A moment bootstrap for the t–J model on the body-centred cubic lattice at n = 7/8

Spin-½ electrons move on an infinite three-dimensional lattice, and the operators c are projected so that no site is doubly occupied. The bond vectors, in the lattice basis, are (1,0,0), (0,1,0), (0,0,1), (1,1,1). Each site has eight bonds.

  H = Σ_bonds [−t T_ij + J(S_i·S_j − (1/4) n_i n_j)],

with T_ij = Σ_σ (c†_iσ c_jσ + h.c.), n_i = n_i↑ + n_i↓ and S_i the spin at i. Here t = 1 and J = 2. There are n = 7/8 electrons per site, and e is the ground-state energy per site. Which families of operators raise the lower bound on e most?

Bounds on e are rounded outwards (lower ones down, upper ones up), and a tiny safety margin can shift even round values. Gaps and percentages come from the rounded bounds.

For any operators O_a, the matrix ⟨O_a† O_b⟩ is positive semidefinite. The expectation values (moments) of a ground state averaged over the symmetries of H obey this. So the least energy of all symmetric moments that do, and that have the given density, is a lower bound, which a sum of squares certifies. Sites are named by position, so 100 is the site at (1,0,0). The equation of motion
  [c↑(111), H] = −[c↑(000) + c↑(011) + c↑(101) + c↑(110) + c↑(112) + c↑(121) + c↑(211) + c↑(222)] − 0.5 [n(000) + n(011) + n(101) + n(110) + n(112) + n(121) + n(211) + n(222)] c↑(111) + ([S(000) + S(011) + S(101) + S(110) + S(112) + S(121) + S(211) + S(222)]·σ c(111))↑ + 0.5 n(111) [c↑(000) + c↑(011) + c↑(101) + c↑(110) + c↑(112) + c↑(121) + c↑(211) + c↑(222)] − (S(111)·σ [c(000) + c(011) + c(101) + c(110) + c(112) + c(121) + c(211) + c(222)])↑
suggests which O to try, with σ the Pauli matrices.

Positive density matrices on single bonds, kept throughout, give e ≥ −7.0001. At that optimum the amplitudes g = ⟨c†_i↑ c_j↑⟩ around a site have Σg² = 8 × 0.013² ≈ 0.001, within Pauli's limit ⟨n↑⟩(1 − ⟨n↑⟩) = 0.438 × 0.562 ≈ 0.246. Operators are taken from windows: those of radius 0 to 2, counted in bonds, around the sites 000 001 hold 2, 16 and 54 sites. Taking as O every c_i and c†_i in the largest window gains nothing at this precision. That optimum has Σg² = 8 × 0.004² ≈ 0.0001. The site is empty, spin up or spin down with probabilities 0.125, 0.4375 and 0.4375, and Cauchy–Schwarz limits Σg² to 0.125 × 0.4375 ≈ 0.055.

Upper bounds come from trial states. Uncorrelated sites, filled at random, have energy −1.53125. A Fermi sea with one fixed spin direction on each site (a net spin of 0.04 per site) gives e ≤ −3.0691. Separate rods holding 7/12 of the bonds, in matrix-product states of bond dimension 50, give e ≤ −2.9536. Large domains of trial states with densities 0 and 1 give e ≤ −3.0839. A gap is the distance from a lower bound to −3.0839, relative to the energy −1.53125 + 3.0839 ≈ 1.5527 gained over the uncorrelated sites.

Each round now tries every remaining family and keeps the best. One-site operators fill the window of radius 2, and the others that of radius 1, which has 27 bonds. Here a pair i, j is a bond; l is two bonds from i; ñ_i = n_i − 2/3. Adjoints and all spin components are included. The 5-site ρ is the density matrix of the sites 000 001 010 011 111. A ground state also has ⟨[H, O]⟩ = 0, which is tried for number-conserving O of low degree whose equation needs no new moments. Trials above a size limit were skipped. Each entry is the rise of the rounded lower bound, in percent of the distance 3.9162 from −7.0001 to the upper bound, and 0 stands for anything under 0.05.
family | new moments at first | round 1 | round 2 | round 3
{n_i, S_i, c†_i c_j} | 126 | 0 | 0.3 | 0.1
c_i c_j | 30 | 0 | 0 | 0
ñ_i c_j | 81 | 0 | 1.5 | not tried
S_i c_j | 118 | 65.4 | kept | kept
S_i S_j | 40 | 52.6 | 0 | 0
S_i c_l | 465 | 0 | 9.0 | kept
5-site ρ | 162 | 55.6 | 6.5 | 0.6
⟨[H, O]⟩ = 0 | 0 | no equations | no equations | no equations
Once S_i c_j is in, the gain from S_i c_l grows from 0% to 9.0%. Once S_i c_j is in, the gain from ñ_i c_j grows from 0% to 1.5%. Most of what S_i S_j offered in round 1 is also supplied by S_i c_j. Most of what 5-site ρ offered in round 1 is also supplied by S_i c_j.

In the ladder each row adds to those above it. The last columns are some uncertified means at one optimum. Sums and limits use their unrounded values.
added | moments | largest matrix | seconds for this solve alone | lower bound | gap | T_ij | S_i·S_j | n_i n_j | Σg² | its Cauchy–Schwarz limit
bonds only | 4 | 2 | <0.1 | −7.0001 | 252% | 0.054 | −0.636 | 0.848 | 0.001 | 0.055
c_i | 22 | 54 | <0.1 | −7.0001 | 252% | 0.015 | −0.651 | 0.867 | 0.0001 | 0.055
S_i c_j | 140 | 108 | 0.5 | −4.4398 | 87% | 0.096 | −0.301 | 0.822 | 0.005 | 0.055
S_i c_l | 760 | 220 | 16 | −4.0890 | 65% | 0.099 | −0.257 | 0.819 | 0.005 | 0.055
5-site ρ | 887 | 220 | 22 | −4.0653 | 63% | 0.095 | −0.256 | 0.819 | 0.005 | 0.055
all the others at once | 1260 | 274 | 26 | −3.9567 | 56% | 0.087 | −0.246 | 0.821 | 0.004 | 0.055
A spin with eight neighbours has Σ_j S_i·S_j ≥ −2.5. In the row 'S_i c_j', a site holds a spin with probability 0.875, which allows −2.188, yet the sum is −2.411. The later rows respect this to 0.01.

From the bound −4.0653 after round 3, leaving out S_i c_j costs 0.6903; c_i costs 0.4036; S_i c_l costs 0.1186; 5-site ρ costs 0.0237.

The gap 0.8728 of the best bound splits among the terms of H by the difference of their uncertified means:
term | coefficient per site | mean in the bound | in the best trial state | part of the gap
T_ij | −4 | 0.08717 | 0.00000 | 0.349
S_i·S_j | 8 | −0.24570 | −0.16675 | 0.632
n_i n_j | −2 | 0.82117 | 0.87500 | −0.108

Result: −3.9567 ≤ e ≤ −3.0839, a gap of 56%.